Electrons at fillings 1/7, 1/4 and 2/5 of the n = 3 Landau level, with bare Coulomb repulsion

Spin-polarized electrons on the infinite plane are confined to the n = 3 Landau level, with ν particles per flux quantum. Lengths are in magnetic lengths ℓ, and energies in e²/ℓ. The pair potential is v(r) = 1/r, with transform v̂(k) = 2π/k. The level's form factor is F = 1 − (3/2)x + (3/8)x² − (1/48)x³, with x = k². We bound ε, the least interaction energy per particle less the uniform mean field, in this projected model.

Bounds are rounded outwards: lower ones and their terms down, and upper ones (the trial states' energies) up. Gaps and percentages come from the printed numbers.

The guiding centres Rⱼ have a structure factor s = ⟨|Σⱼ exp(ik·Rⱼ)|²⟩/N ≥ 0, averaged over angles and without the mean density's peak. Write x = k² and [f] = ∫s f exp(−x/2) dx. A particle has on average aₘ = 2ν − 2(−1)ᵐ + [Lₘ] ≥ 0 partners of relative angular momentum m, with Laguerre's Lₘ(x). The statistics make aₘ = 0 for even m. With U = (1 − (3/2)x + (3/8)x² − (1/48)x³)²/(2√x), ε = ε₀ + [U]/2, where ε₀ = −½∫U exp(−x/2) dx = −0.35984, rounded down. Since s ≥ 0, any W ≤ U has [W] ≤ [U]. A certificate is a W whose moment the constraints bound from below. Interval arithmetic proves each inequality for all x > 0.

Those are the pair constraints. For three-fermion operators O, ⟨O†O + OO†⟩ ≥ 0 gives matrix conditions on the same unknowns. T2 is for a pair with odd m and a hole with angular momentum j about it, up to some m + j. Its diagonal is aₘ/4 + [ψ] ≥ 1, where ψ = 2(i!/(i + l)!) xˡ Lᵢ⁽ˡ⁾(x)² exp(−x/2), i = min(m, j) and l = |m − j|. T1 is for three particles, up to some total angular momentum, and starts with 3a₁ + a₃ ≥ 16 − 16/(3ν).

ν = 1/7. Use T2 for m = 3 and j = 4, with ψ = (1/2)x(4 − 6x + 2x² − (1/6)x³)² exp(−x/2).
W = 0.0784L₀ + 0.0248L₂ + 0.014325L₃ + 0.0326L₄ + 0.0251L₅ + 0.0569L₆ + 0.0157L₇ + 0.0217ψ = 0.247825 − 0.799775x + 1.697575x²/2 − 2.083225x³/6 + 1.5611x⁴/24 − 0.6962x⁵/120 + 0.1668x⁶/720 − 0.0157x⁷/5040 + 0.0217ψ ≤ U

x | 0.5 | 0.9 | 2 | 3.9 | 7 | 9.6 | 15
U | 0.0823 | 0.0020 | 0.1571 | 0.0370 | 0.5651 | 1.201 | 7.141
W | 0.0299 | 0.0019 | 0.1495 | 0.0366 | 0.5238 | 1.194 | 4.853

So [W] = 0.29685 − 0.49565ν + 0.0089a₃ + 0.0251a₅ + 0.0157a₇ + 0.0217(a₃/4 + [ψ] − 1), and ε ≥ −0.35984 + 0.11302 = −0.24682.

ν = 1/4.
W = 0.0616L₀ + 0.0304L₂ + 0.0057L₃ + 0.0299L₄ + 0.0139L₅ + 0.0459L₆ + 0.0087L₇ = 0.1961 − 0.6033x + 1.2371x²/2 − 1.4868x³/6 + 1.0924x⁴/24 − 0.472x⁵/120 + 0.1068x⁶/720 − 0.0087x⁷/5040 ≤ U

x | 0.5 | 0.8 | 2 | 4.4 | 7 | 10.2 | 15
U | 0.0823 | 0.0005 | 0.1571 | 0.0031 | 0.5651 | 1.064 | 7.141
W | 0.0208 | −0.0001 | 0.0930 | 0.0027 | 0.4942 | 1.063 | 6.075

So [W] = 0.279 − 0.3922ν + 0.0057a₃ + 0.0139a₅ + 0.0087a₇, and ε ≥ −0.35984 + 0.09047 = −0.26937.

ν = 2/5. Use T2 for m = 5 and j = 4, with ψ = (2/5)x(5 − 10x + 5x² − (5/6)x³ + (1/24)x⁴)² exp(−x/2). The optimum with pair constraints alone violates it, with a₅/4 + [ψ] = 0.597.
W = 0.0449L₀ + 0.0277L₂ + 0.0214L₄ + 0.0073L₅ + 0.0404L₆ + 0.005L₇ + 0.0072ψ = 0.1467 − 0.4549x + 0.9401x²/2 − 1.1416x³/6 + 0.8389x⁴/24 − 0.3547x⁵/120 + 0.0754x⁶/720 − 0.005x⁷/5040 + 0.0072ψ ≤ U

x | 0.5 | 0.8 | 2 | 4.7 | 7 | 10.2 | 15
U | 0.0823 | 0.0005 | 0.1571 | 0.0012 | 0.5651 | 1.064 | 7.141
W | 0.0166 | −0.0004 | 0.0683 | 0.0007 | 0.5035 | 1.062 | 7.083

So [W] = 0.2514 − 0.2934ν + 0.0055a₅ + 0.005a₇ + 0.0072(a₅/4 + [ψ] − 1), and ε ≥ −0.35984 + 0.06702 = −0.29282.

Upper bounds come from Hartree–Fock states. Uniform occupation gives νε₀, and each density wave adds its direct energy less its exchange.

State | ν = 1/7 | ν = 1/4 | ν = 2/5
uniform occupation | −0.0514 | −0.0899 | −0.1439
stripes | −0.1917 (period 7.1) | −0.2276 (period 7) | −0.2624 (period 7.2)
triangular Wigner crystal | −0.2148 | −0.2090 | −0.2421
triangular crystal of 2-particle bubbles | −0.1999 | −0.2405 | −0.2451
triangular crystal of 3-particle bubbles | −0.1477 | −0.2357 | −0.2624
triangular crystal of 4-particle bubbles | – | −0.2060 | −0.2650
triangular crystal of 5-particle bubbles | – | −0.1658 | −0.2566

Optimized lower bounds follow, first from the pair constraints up to a given m, and last with one group of them left out.

Constraints | ν = 1/7 | ν = 1/4 | ν = 2/5 | Time
s ≥ 0 alone | −0.3599 | −0.3599 | −0.3599 | –
m ≤ 1 | −0.3599 | −0.3599 | −0.3599 | 0.08 s
m ≤ 3 | −0.3599 | −0.3599 | −0.3599 | 0.08 s
m ≤ 5 | −0.3599 | −0.3599 | −0.3599 | 0.1 s
m ≤ 7 | −0.2465 | −0.2693 | −0.2936 | 0.1 s
m ≤ 11 | −0.2320 | −0.2626 | −0.2928 | 0.2 s
m ≤ 15 | −0.2319 | −0.2624 | −0.2928 | 0.2 s
m ≤ 19 | −0.2319 | −0.2623 | −0.2928 | 0.3 s
pairs and T1 to 15 | −0.2319 | −0.2623 | −0.2874 | 0.3 s
pairs and T2 to 4 | −0.2319 | −0.2623 | −0.2928 | 0.3 s
pairs and T2 to 10 | −0.2318 | −0.2603 | −0.2843 | 0.7 s
pairs and T1 to 15 and T2 to 16 | −0.2315 | −0.2596 | −0.2823 | 1.6 s
m ≤ 19 without the statistics' zeros | −0.2319 | −0.2625 | −0.2928 | –
m ≤ 19 without aₘ ≥ 0 | −0.2702 | −0.2814 | −0.2971 | –

With gaps relative to the best trial state's gain over uniform occupation:
At ν = 1/7, −0.2315 ≤ ε ≤ −0.2148 (10%); T1 and T2 close 2.3% of the gap that pairs leave.
At ν = 1/4, −0.2596 ≤ ε ≤ −0.2405 (13%); T1 and T2 close 12% of the gap that pairs leave.
At ν = 2/5, −0.2823 ≤ ε ≤ −0.2650 (14%); T1 and T2 close 38% of the gap that pairs leave.

The first amplitudes at the relaxations' optima are uncertified, and 0 means under 0.0005.

m | 1 | 3 | 5 | 7
pseudopotential Vₘ | 0.325 | 0.288 | 0.264 | 0.226
ν = 1/7: aₘ with pair constraints | 0.05 | 0 | 0 | 0
with T1 and T2 | 0.08 | 0 | 0 | 0
in the best trial state | 0.0006 | 0.01 | 0.10 | 0.39
ν = 1/4: aₘ with pair constraints | 1.16 | 0 | 0 | 0
with T1 and T2 | 1.23 | 0 | 0 | 0
in the best trial state | 1.00 | 0.05 | 0.28 | 0.75
ν = 2/5: aₘ with pair constraints | 2.04 | 0.84 | 0 | 0
with T1 and T2 | 1.77 | 0.99 | 0.55 | 0.31
in the best trial state | 1.82 | 1.04 | 0.90 | 1.04